The saturation field of the spin-(½, 1) Heisenberg dimerized J₁–J₂ chain

Each cell n ∈ ℤ has spins aₙ and bₙ of lengths ½ and 1 (ħ = 1), and

H = H₀ − h Sᶻ_total, with H₀ = Σₙ [aₙ·bₙ + 0.5 bₙ·aₙ₊₁ + 2 (aₙ·aₙ₊₁ + bₙ·bₙ₊₁)].

Bracket h_sat, the least h at which the polarized state is a ground state.

Upper bounds are rounded up.

The polarized state has ⟨H₀⟩ = 1/2 + 0.5 × 1/2 + 2 × 1/4 + 2 × 1 = 3.25 per cell. A magnon (one spin lowered by a step) of momentum k costs an eigenvalue of h + T, where the Hermitian matrix T has

T_aa = −3.5 + 2 cos k, T_bb = −4.75 + 4 cos k, T_ab = √2 (0.5 + 0.25 e^(−ik)).

With u = cos k, det(h + T) = h² + 6uh − 8.25h + 8u² − 24u + 16. This is h(h − 2.25) at k = 0 and h² − 14.25h + 48 at k = π. Over all k, the largest root in h occurs at k = π. Below it a magnon lowers the energy, so h_sat ≥ h₁ = (57 + √177)/8 ≈ 8.788017.

For each spin let ν = s − Sᶻ and β = S⁺/√(2s). Then, summing the quadratic form over sites, H = const + β†(h + T)β + V, with

V = Σₙ [ν(aₙ)ν(bₙ) + 0.5 ν(bₙ)ν(aₙ₊₁) + 2 [ν(aₙ)ν(aₙ₊₁) + ν(bₙ)ν(bₙ₊₁)] + (h − 4.75) ν(bₙ)(ν(bₙ) − 1)/2].

Every part is nonnegative at h₁, so h_sat = h₁ exactly.

For comparison, H is the sum of the translates of

K = (1/2) (a₁·b₁ + a₂·b₂ + b₁·a₂) + 2 (a₁·a₂ + b₁·b₂) − h[(1/2) (aᶻ₁ + aᶻ₂ + bᶻ₁ + bᶻ₂)],

whose polarized state lies below all its states with 1, 2, 3 and 4 magnons beyond h ≈ 8.809, 6.962, 5.859 and 3.481 respectively (no larger number needs more than the highest of these), so h_sat ≤ 8.809. Adding to K the best terms that cancel between translates gives 8.78802.

With coupling g on aₙ·aₙ₊₁ + bₙ·bₙ₊₁, the cluster a₁…b₃ confirms each h₁ as h_sat to 0.00001:

g | h₁ | reached at
−2 | 2.25 | k = 0
0.5 | 3 | k = π
1 | (33 + √33)/8 ≈ 4.8431 | k = π
3 | (81 + √449)/8 ≈ 12.7737 | k = π
4 | (105 + √849)/8 ≈ 16.7672 | k = π
6 | (153 + √2033)/8 ≈ 24.7611 | k = π